Building Bazley's bound for ¹A₁g, ³E₁u and ¹E₁u in two electrons on six charges 2/3 (regular hexagon, R = 2.5 bohr)

Two electrons move in the continuum around fixed point charges: X(1), X(2), X(3), X(4), X(5) and X(6) go round a regular hexagon of side R, where R = 2.5. In atomic units Ĥ = h₁ + h₂ + 1/r₁₂, with h = −∇²/2 − (2/3)/r_X(1) − (2/3)/r_X(2) − (2/3)/r_X(3) − (2/3)/r_X(4) − (2/3)/r_X(5) − (2/3)/r_X(6). Energies omit the Coulomb energy among the centres, 6·(4/9)/2.5 + 6·(4/9)/4.33 + 3·(4/9)/5 ≈ 1.949. The point group is D6h, with X(1) at (2.50, 0, 0) and the others placed by symmetry. In each of the sectors ¹A₁g (totally symmetric), ³E₁u (transforming like x) and ¹E₁u, the levels are E₀ ≤ E₁ ≤ …, with each multiplet counted once. Which configurations carry the lower bound on E₀?

Bounds are rounded outwards (lower ones down, upper ones up). Gaps and percentages come from the printed numbers.

The states of h below −0.427 are counted by the eigenvalues above 1 of its Birman–Schwinger kernel. Expanding that in 1224 Sturmians, with a bound on the rest, shows that eigenvalue number 24 is at most 0.964, so there are only 23: 4×a₁g + 3×e₁u + 2×e₂g + 3×a₂u + e₁g + b₁u + b₂u + e₂u. Gaussian orbitals |i⟩ approximate those, and e₁g + a₁g + b₁u + e₁u + b₂u more, marked °, allow for correlation. Bounds on their residuals prove h ≥ Σ eᵢ|i⟩⟨i| − 0.427(1 − P), where P projects on all 30. These are the main ones used below, with their radius about the centre of charge and their e:

orbital | √⟨r²⟩ | e
1a₁g | 2.40 | −1.3654
1e₁u | 2.83 | −1.1687
1e₂g | 3.29 | −0.8950
1a₂u | 3.18 | −0.8639
2a₁g | 3.7 | −0.7719
1e₁g | 4.0 | −0.6659
3a₁g | 4.3 | −0.6441
2e₁u | 5.2 | −0.5947
4a₁g | 6.5 | −0.4619
2e₁g° | 4.6 | −0.3861
5a₁g° | 4.7 | −0.3719
4e₁u° | 4.9 | −0.3221

Without repulsion a configuration has its bare energy, the sum of its e. A state with an electron outside P is only known to lie above −1.3654 − 0.427 = −1.7924, a ceiling on every bound from these orbitals. Bazley's projection restores part of the repulsion: by Cauchy–Schwarz, 1/r₁₂ is at least the operator that is (Q r₁₂ Q)⁻¹ on a set Q of configurations and 0 elsewhere, so that replacement lowers every level. A bound is set either by an eigenvalue of the matrix inside Q or by something left outside. Q starts from the lowest configuration. Each later step adds the lowest one outside if that holds the bound down, and otherwise the one that gains most at that step. The first few give a certificate: with their bare energies D on a diagonal and a rounded matrix M ≥ Q r₁₂ Q, completing squares in D + M⁻¹ − x leaves as many negative ones as there are eigenvalues below x. That is done with the exact M⁻¹ and shown rounded, without terms under 0.0005, and rounding M and x can leave it a little below the table's row for the same configurations. The conclusions use each table's last row, and not these short certificates.

¹A₁g has 5·6/2 (a₁g⊗a₁g) + 4·5/2 (e₁u⊗e₁u) + 2·3/2 (e₂g⊗e₂g) + 3·4/2 (a₂u⊗a₂u) + 2·3/2 (e₁g⊗e₁g) + 2·3/2 (b₁u⊗b₁u) + 2·3/2 (b₂u⊗b₂u) + 1·2/2 (e₂u⊗e₂u) = 44 configurations. From above, 64 correlated Gaussians give −2.3886, which leaves 0.3422 to recover from bare (1a₁g)².

added to Q | its bare energy | bound set by | E₀ ≥ | recovered
(1a₁g)² | −1.3654 − 1.3654 = −2.7308 | Q's matrix | −2.4117 | 93.2%
1a₁g 2a₁g | −1.3654 − 0.7719 = −2.1373 | Q's matrix | −2.4045 | 95.4%
(1e₁u)² | −1.1687 − 1.1687 = −2.3374 | Q's matrix | −2.4000 | 96.7%
(1a₂u)² | −0.8639 − 0.8639 = −1.7278 | Q's matrix | −2.3987 | 97.0%
1a₁g 4a₁g | −1.3654 − 0.4619 = −1.8273 | Q's matrix | −2.3981 | 97.2%
1a₁g 3a₁g | −1.3654 − 0.6441 = −2.0095 | Q's matrix | −2.3974 | 97.4%
1a₁g 5a₁g° | −1.3654 − 0.3719 = −1.7373 | Q's matrix | −2.3967 | 97.6%
all 44 |  | Q's matrix | −2.3936 | 98.5%

For the first three, with x = −2.402:

rows of M | rows of M⁻¹, to four decimals | diagonal of D + M⁻¹ − x
3.14  −0.73  −0.97 | 0.3571  0.0507  0.0868 | 0.0283
−0.73  3.91  0.72 | 0.0507  0.2728  −0.0413 | 0.5375
−0.97  0.72  3.57 | 0.0868  −0.0413  0.3120 | 0.3766

The quadratic form is about 0.538(v₂ + 0.094v₁ − 0.077v₃)² + 0.373(v₃ + 0.243v₁)² + 0.0015v₁². Outside Q nothing is below 1a₁g 3a₁g at −2.0095, so E₀ ≥ −2.402, against the table's −2.4000.

³E₁u has 5·4 (a₁g⊗e₁u) + 4·2 (e₁u⊗e₂g) + 2·2 (e₂g⊗b₁u) + 2·2 (e₂g⊗b₂u) + 3·2 (a₂u⊗e₁g) + 2·1 (e₁g⊗e₂u) = 44 configurations. From above, 64 correlated Gaussians give −2.2759, which leaves 0.2582 to recover from bare 1a₁g 1e₁u.

added to Q | its bare energy | bound set by | E₀ ≥ | recovered
1a₁g 1e₁u | −1.3654 − 1.1687 = −2.5341 | Q's matrix | −2.2914 | 94.0%
1e₁u 2a₁g | −1.1687 − 0.7719 = −1.9406 | Q's matrix | −2.2860 | 96.1%
1e₁u 1e₂g | −1.1687 − 0.8950 = −2.0637 | Q's matrix | −2.2831 | 97.2%
1a₁g 2e₁u | −1.3654 − 0.5947 = −1.9601 | Q's matrix | −2.2816 | 97.8%
1a₁g 4e₁u° | −1.3654 − 0.3221 = −1.6875 | Q's matrix | −2.2806 | 98.2%
1e₁u 4a₁g | −1.1687 − 0.4619 = −1.6306 | Q's matrix | −2.2801 | 98.4%
1a₂u 1e₁g | −0.8639 − 0.6659 = −1.5298 | Q's matrix | −2.2798 | 98.5%
all 44 |  | Q's matrix | −2.2781 | 99.1%

For the first three, with x = −2.285:

rows of M | rows of M⁻¹, to four decimals | diagonal of D + M⁻¹ − x
4.13  −0.81  −0.68 | 0.2572  0.0435  0.0395 | 0.0081
−0.81  4.48  0.34 | 0.0435  0.2320  −0.0122 | 0.5764
−0.68  0.34  4.05 | 0.0395  −0.0122  0.2546 | 0.4759

The quadratic form is about 0.576(v₂ + 0.075v₁ − 0.021v₃)² + 0.476(v₃ + 0.085v₁)² + 0.0013v₁². Outside Q nothing is below 1a₁g 2e₁u at −1.9601, so E₀ ≥ −2.285, against the table's −2.2831.

¹E₁u has 5·4 (a₁g⊗e₁u) + 4·2 (e₁u⊗e₂g) + 2·2 (e₂g⊗b₁u) + 2·2 (e₂g⊗b₂u) + 3·2 (a₂u⊗e₁g) + 2·1 (e₁g⊗e₂u) = 44 configurations. From above, 64 correlated Gaussians give −2.1389, which leaves 0.3952 to recover from bare 1a₁g 1e₁u.

added to Q | its bare energy | bound set by | E₀ ≥ | recovered
1a₁g 1e₁u | −1.3654 − 1.1687 = −2.5341 | Q's matrix | −2.1697 | 92.2%
1e₁u 1e₂g | −1.1687 − 0.8950 = −2.0637 | Q's matrix | −2.1623 | 94.1%
1a₁g 2e₁u | −1.3654 − 0.5947 = −1.9601 | Q's matrix | −2.1581 | 95.1%
1a₁g 4e₁u° | −1.3654 − 0.3221 = −1.6875 | Q's matrix | −2.1555 | 95.8%
1a₂u 1e₁g | −0.8639 − 0.6659 = −1.5298 | Q's matrix | −2.1541 | 96.2%
1e₁u 3a₁g | −1.1687 − 0.6441 = −1.8128 | Q's matrix | −2.1531 | 96.4%
1a₂u 2e₁g° | −0.8639 − 0.3861 = −1.2500 | Q's matrix | −2.1523 | 96.6%
all 44 |  | Q's matrix | −2.1482 | 97.6%

For the first three, with x = −2.16:

rows of M | rows of M⁻¹, to four decimals | diagonal of D + M⁻¹ − x
2.75  −0.88  −0.59 | 0.3996  0.0859  0.0396 | 0.0255
−0.88  3.97  0.27 | 0.0859  0.2712  −0.0042 | 0.3675
−0.59  0.27  5.37 | 0.0396  −0.0042  0.1908 | 0.3907

The quadratic form is about 0.391(v₃ + 0.101v₁ − 0.011v₂)² + 0.367(v₂ + 0.235v₁)² + 0.0012v₁². Outside Q nothing is below 1e₁u 2a₁g at −1.9406, so E₀ ≥ −2.16, against the table's −2.1581.

Taking out of the full Q every configuration with an orbital of one symmetry lowers the bounds by:

orbitals | ¹A₁g | ³E₁u | ¹E₁u
a₁g | 0.3372 (to bare (1a₁g)²) | 0.2560 (to bare 1a₁g 1e₁u) | 0.3859 (to bare 1a₁g 1e₁u)
e₁u | 0.0056 | 0.2560 (to bare 1a₁g 1e₁u) | 0.3859 (to bare 1a₁g 1e₁u)
e₂g | 0.0005 | 0.0035 | 0.0083
a₂u | 0.0016 | 0.0006 | 0.0023
e₁g | 0.0003 | 0.0006 | 0.0023
b₁u | 0.0001 | 0.0001 | 0.0006
b₂u | under 0.0001 | 0.0001 | 0.0003
e₂u | under 0.0001 | under 0.0001 | 0.0001

The full bounds took 36 s. In the vector that attains each (uncertified), the slack comes from the projected repulsion and from replacing h by e. Those two parts reach from the unrounded bound up to that vector's own true energy, and so need not add up to the gap to the Gaussians' upper bound. That gap is also given relative to the ionization energy (the ion's ground energy, from a separate trial function, less this level's upper bound: −1.365 + 2.388 = 1.023 for ¹A₁g, −1.365 + 2.275 = 0.910 for ³E₁u, −1.365 + 2.138 = 0.773 for ¹E₁u).

sector | leading weights | true − projected repulsion | ⟨h₁ + h₂⟩ − bare | gap
¹A₁g | (1a₁g)² 0.911, (1e₁u)² 0.069, 1a₁g 2a₁g 0.015 | 0.3046 − 0.2977 = 0.0069 | 0.0004 | 0.0050 (0.49%)
³E₁u | 1a₁g 1e₁u 0.981, 1e₁u 1e₂g 0.0082, 1e₁u 2a₁g 0.0068 | 0.2479 − 0.2455 = 0.0024 | 0.0004 | 0.0022 (0.24%)
¹E₁u | 1a₁g 1e₁u 0.912, 1e₁u 1e₂g 0.064, 1a₁g 2e₁u 0.016 | 0.3548 − 0.3406 = 0.0142 | 0.0006 | 0.0093 (1.2%)